Barta and Temple with polynomials for a Coulomb-plus-linear potential in a disc

(a) A particle in the unit disc, with ψ = 0 on the boundary, has H = −∇² + V with V = −2/r − 2r (ħ²/2m = 1). E₀ is its lowest energy with angular momentum ℓ = 1. Enclose E₀.
(b) As in (a), with V = −2/r − 12r.

Bounds are rounded outwards (lower ones down, upper ones up), the second level without V is rounded down, and energy variances are rounded up. Gaps and percentages come from the rounded numbers as printed.

(a) Writing ψ = re^(iθ)f(r) makes f a radial function in 4 dimensions, with ∇²f = f″ + 3f′/r and weight r³.

If f > 0 inside, Barta's inequality gives E₀ ≥ inf U, where U = Hf/f.

For f = (1 − r)(1 − r/2) = 1 − 3r/2 + r²/2, Hf = 5/(2r) − 1 − 3r + 3r² − r³, and
  r(2 − r)(1 − r)(U − 47/6) = 5 − 53r/3 + 35r²/2 − 11r³/6 − 2r⁴ = (r − 2/3)²[(1 − r)(13/2 + 2r) + 59/20] + (529/180)(r − 12/23)² ≥ 0
so E₀ ≥ 47/6 > 7.8333.

For f = (1 − r)(1 + r/10 − r²/2) = 1 − 9r/10 − 3r²/5 + r³/2, Hf = 7/(10r) + 33/5 − 83r/10 + 4r²/5 + 6r³/5 − r⁴, and
  r(10 + r − 5r²)(U − 71/8) = 7 − 63r/4 − 151r²/8 + 339r³/8 + 10r⁴ = (r − 1/2)²(27 + 419r/8 + 10r²) + 4(r − 1/4)² + 5r/32 ≥ 0
so E₀ ≥ 71/8 = 8.875.

Without V the second level of this sector is j² > 49, with j the second zero of the Bessel function of order 1. As for hydrogen, −(1/10)∇² − 2/r ≥ −(2/3)²/(1/10) = −40/9, which leaves 9/10 of the kinetic energy. As
  V + 2/r + 2 = 2 − 2r = 2(1 − r) ≥ 0
H's second level is E₁ ≥ 441/10 − 40/9 − 2 > 37 = ρ. If E₁ ≥ ρ, then (H − E₀)(H − ρ) ≥ 0, so a state of mean energy η < ρ and variance σ² gives Temple's bounds η − σ²/(ρ − η) ≤ E₀ ≤ η.

For f = 1 − 2r/3 − r² + 2r³/3, (H − 9)f = 1/3 − 4r + 9r² − 4r³ − 4r⁴/3. Averaging over the normalized measure, ⟨rⁿ⟩ = 4/(n + 4). Then
  ‖f‖² = ⟨1 − 4r/3 − 14r²/9 + 8r³/3 + r⁴/9 − 4r⁵/3 + 4r⁶/9⟩ = 1 − 16/15 − 28/27 + 32/21 + 1/18 − 16/27 + 8/45 = 23/378
  (f, (H − 9)f) = ⟨1/3 − 38r/9 + 34r²/3 − 52r³/9 − 31r⁴/3 + 98r⁵/9 − 4r⁶/3 − 8r⁷/9⟩ = 1/3 − 152/45 + 68/9 − 208/63 − 31/6 + 392/81 − 8/15 − 32/99 = 1609/62370
  ‖(H − 9)f‖² = ⟨1/9 − 8r/3 + 22r² − 224r³/3 + 1009r⁴/9 − 184r⁵/3 − 8r⁶ + 32r⁷/3 + 16r⁸/9⟩ = 1/9 − 32/15 + 44/3 − 128/3 + 1009/18 − 736/27 − 16/5 + 128/33 + 16/27 = 1/22
so η = 9 + (1609/62370)/(23/378) = 35764/3795 and σ² = (1/22)/(23/378) − (1609/3795)² < 0.568. Thus E₀ ≥ 35764/3795 − 0.568/(37 − 35764/3795) > 9.4033.

So 9.4033 ≤ E₀ ≤ 9.4240, a gap of 0.14% of the kinetic energy (14.7). Numerically (uncertified) E₀ ≈ 9.41016. On the same scale the lower bounds 7.8333, 8.8750 and 9.4033 miss it by 11%, 3.6% and 0.047%, and the upper by 0.094%.

(b) For f = (1 − r)(1 − r/4) = 1 − 5r/4 + r²/4, Hf = 7/(4r) + 1/2 − 25r/2 + 15r² − 3r³, and
  r(4 − r)(1 − r)(U − 11/6) = 7 − 16r/3 − 245r²/6 + 349r³/6 − 12r⁴ = (r − 5/8)²[r(259/6 − 12r) + 285/16] + 43/1024 + 9r/128 ≥ 0
so E₀ ≥ 11/6 > 1.8333.

For f = (1 − r)(1 + r/4 − r²/2) = 1 − 3r/4 − 3r²/4 + r³/2, Hf = 1/(4r) + 15/2 − 18r + 8r² + 9r³ − 6r⁴, and
  r(1 − r)(4 + r − 2r²)(U − 23/8) = 1 + 37r/2 − 507r²/8 + 325r³/8 + 121r⁴/4 − 24r⁵ = (r − 2/3)²[r(1 − r)(103/4 + 24r) + 557r/24 + 145/108] + (289/216)(r − 28/51)² ≥ 0
so E₀ ≥ 23/8 = 2.875.

As for hydrogen, −(1/10)∇² − 2/r ≥ −(2/3)²/(1/10) = −40/9, which leaves 9/10 of the kinetic energy. As
  V + 2/r + 12 = 12 − 12r = 12(1 − r) ≥ 0
H's second level is E₁ ≥ 441/10 − 40/9 − 12 > 27 = ρ.

For f = 1 − r/4 − 7r²/4 + r³, (H − 4)f = −5/(4r) + 21/2 − 45r/2 + 8r² + 17r³ − 12r⁴. Averaging over the normalized measure, ⟨rⁿ⟩ = 4/(n + 4). Then
  ‖f‖² = ⟨1 − r/2 − 55r²/16 + 23r³/8 + 41r⁴/16 − 7r⁵/2 + r⁶⟩ = 1 − 2/5 − 55/24 + 23/14 + 41/32 − 14/9 + 2/5 = 155/2016
  (f, (H − 4)f) = ⟨−5/(4r) + 173/16 − 367r/16 − 6r² + 519r³/8 − 211r⁴/4 − 75r⁵/4 + 38r⁶ − 12r⁷⟩ = −5/3 + 173/16 − 367/20 − 4 + 519/14 − 211/8 − 25/3 + 76/5 − 48/11 = −29/6160
  ‖(H − 4)f‖² = ⟨25/(16r²) − 105/(4r) + 333/2 − 985r/2 + 2527r²/4 + 27r³ − 953r⁴ + 812r⁵ + 97r⁶ − 408r⁷ + 144r⁸⟩ = 25/8 − 35 + 333/2 − 394 + 2527/6 + 108/7 − 953/2 + 3248/9 + 194/5 − 1632/11 + 48 = 1261/27720
so η = 4 + (−29/6160)/(155/2016) = 33578/8525 and σ² = (1261/27720)/(155/2016) − (522/8525)² < 0.588. Thus E₀ ≥ 33578/8525 − 0.588/(27 − 33578/8525) > 3.9132.

So 3.9132 ≤ E₀ ≤ 3.9388, a gap of 0.17% of the kinetic energy (14.7). Numerically (uncertified) E₀ ≈ 3.93012. On the same scale the lower bounds 1.8333, 2.8750 and 3.9132 miss it by 14%, 7.2% and 0.12%, and the upper by 0.059%.